Closed-form bounds for a benzenoid C₃₄H₂₀ hydrocarbon of eight rings in the Hubbard model

The molecule is C₃₄H₂₀, with the SMILES c1ccc2cc3cc4c(cc3cc2c1)c1ccccc1c1cc2cc3ccccc3cc2cc14. Its 34 carbons, numbered in that order, have one π orbital each, and the 41 bonds are 1–2–…–14, 15–16–…–34, 1–14, 4–13, 6–11, 8–34, 9–15, 15–20, 21–34, 23–32 and 25–30. The Hamiltonian is H = −t Σ hᵢⱼ + U Σ nᵢ↑nᵢ↓, where hᵢⱼ = Σσ (c†ᵢσ cⱼσ + h.c.) hops along a bond. Here t = 1 and U = 4, so energies are in units of t.

We bracket E₀, the lowest energy of this finite lattice model with 34 π electrons, from the bond graph and its spectrum. Working figures are rounded, while bounds come from interval arithmetic.

Bounds are rounded outwards (lower ones down, upper ones up), and working figures to the nearest. Gaps and percentages come from the printed bounds.

The graph is bipartite, with the 17 atoms 1, 3, 5, 7, 9, 11, 13, 16, 18, 20, 22, 24, 26, 28, 30, 32 and 34 on one sublattice and 17 on the other, so by Lieb's theorem the ground state has spin 0. Its adjacency matrix A has no zero eigenvalues, and the eigenvalues are ±x, where y = x² solves y¹⁷ − 41y¹⁶ + 758y¹⁵ − … − 1089 = 0. So x = 2.59256, 2.40678, 2.30367, 1.98482, 1.97861, 1.63807, 1.50905, 1.44739, 1.37147, 1.20868, 1.14093, 1.11614, 0.93221, 0.81099, 0.76512, 0.37300 and 0.35874. Dropping the repulsion gives E₀ ≥ −2Σx ≥ −47.877.

At half filling the repulsion equals 2Σ(nᵢ − 1)². Give each atom all of its repulsion and half of each hop. Its d neighbours act as one orbital with hopping √d/2, so that star's lowest energy is 1 − √(1 + d). With 20 of degree 2 and 14 of degree 3, E₀ ≥ −20×0.7321 − 14×1.0000 = −28.6420.

Langer and Mattis's bound splits H − 34 by spin, into two copies of Tσ + Σsᵢ(nᵢσ − ½), where Tσ is one spin's hopping and sᵢ = 2nᵢ,−σ − 1 = ±1 is conserved. With s the diagonal matrix of those signs, each is at least −½tr√(A² + 1 − (As + sA)). Changing sign on one sublattice reverses only the last term, so by concavity it can be dropped:
E₀ ≥ 34 − tr√(A² + 1) ≈ 34 − 2(2.7787 + 2.6063 + 2.5114 + 2.2225 + 2.2170 + 1.9192 + 1.8103 + 1.7592 + 1.6973 + 1.5687 + 1.5171 + 1.4986 + 1.3671 + 1.2875 + 1.2591 + 1.0673 + 1.0624) = −26.2994, and the certified bound is E₀ ≥ −26.300.

Counting closed walks avoids the eigenvalues. From tr A² = 82, Jensen's inequality gives E₀ ≥ 34 − 34√(41/17 + 1) ≥ −28.802. The graph has 41 bonds, 62 two-bond paths, 93 three-bond paths, 14 three-armed stars and eight 6-cycles, so tr A⁴ = 2×41 + 4×62 = 330 and tr A⁶ = 2×41 + 12×62 + 6×93 + 12×14 + 12×8 = 1648. The Gauss rule with these moments of y = x² has nodes at the roots of 1124y² − 7243y + 6559, 1.0899 and 5.3540, with weights 23.4602 and 10.5398. It can only overestimate √(y + 1), whose fourth derivative is negative, so E₀ ≥ −26.484, which recovers 93% of the 2.502 that Jensen lost.

For upper bounds, let the two spins fill the negative levels of −A with opposite staggered potentials ±Δ. At Δ = 1.5, with ω = √(x² + Δ²), each eigenvalue ±x contributes −x²/ω to the hopping energy and Δ/ω to the total staggered moment.

x | eigenvalues | ω | x²/ω | Δ/ω
2.59256 | 2 | 2.99522 | 2.24403 | 0.50080
2.40678 | 2 | 2.83595 | 2.04256 | 0.52892
2.30367 | 2 | 2.74898 | 1.93050 | 0.54566
1.98482 | 2 | 2.48787 | 1.58349 | 0.60293
1.97861 | 2 | 2.48292 | 1.57673 | 0.60413
1.63807 | 2 | 2.22110 | 1.20808 | 0.67534
1.50905 | 2 | 2.12773 | 1.07026 | 0.70498
1.44739 | 2 | 2.08445 | 1.00503 | 0.71961
1.37147 | 2 | 2.03247 | 0.92544 | 0.73802
1.20868 | 2 | 1.92637 | 0.75837 | 0.77867
1.14093 | 2 | 1.88460 | 0.69071 | 0.79592
1.11614 | 2 | 1.86970 | 0.66629 | 0.80227
0.93221 | 2 | 1.76607 | 0.49206 | 0.84934
0.81099 | 2 | 1.70520 | 0.38571 | 0.87966
0.76512 | 2 | 1.68387 | 0.34766 | 0.89081
0.37300 | 2 | 1.54568 | 0.09001 | 0.97045
0.35874 | 2 | 1.54230 | 0.08344 | 0.97257

The hopping energy is −34.20074, and the moment per atom is m = 0.738828. Each atom's double occupancy is (1 − mᵢ²)/4, and uneven moments only lower the total, so this spin-density wave's repulsion is at most 34(1 − m²) ≈ 15.44053, and E₀ ≤ −18.760. A self-consistent unrestricted determinant reaches −18.822, with |n↑ − n↓| = 0.78 (5, 12, 24, 31), 0.77 (3, 7, 10, 14, 22, 26, 29, 33), 0.76 (1, 2, 16, 17, 18, 19, 27, 28), 0.68 (8, 9, 15, 20, 21, 34) and 0.67 (4, 6, 11, 13, 23, 25, 30, 32) on the atoms in brackets.

A product of singlets puts the six-electron ground state on the hexagons {1, 2, 3, 4, 13, 14}, {6, 7, 8, 9, 10, 11}, {15, 16, 17, 18, 19, 20}, {21, 22, 23, 32, 33, 34} and {25, 26, 27, 28, 29, 30} (at most −3.6687 each), and leaves one electron on each of atoms 5, 12, 24 and 31. The other 11 bonds average to zero, so E₀ ≤ −18.343.

With the unrestricted determinant, −26.300 ≤ E₀ ≤ −18.822, a gap of 40% of that state's binding energy from separate atoms. The ground state is also a trial state at any other U′, with energy E₀ + (U′ − 4)D, where D = Σ⟨nᵢ↑nᵢ↓⟩. Langer and Mattis's bound is −43.884 at U′ = 0.5 and −12.027 at U′ = 12.5, so (−12.027 + 18.822)/8.5 ≤ D ≤ (−18.822 + 43.884)/3.5. The mean double occupancy D/34 therefore lies between 0.023 and 0.211.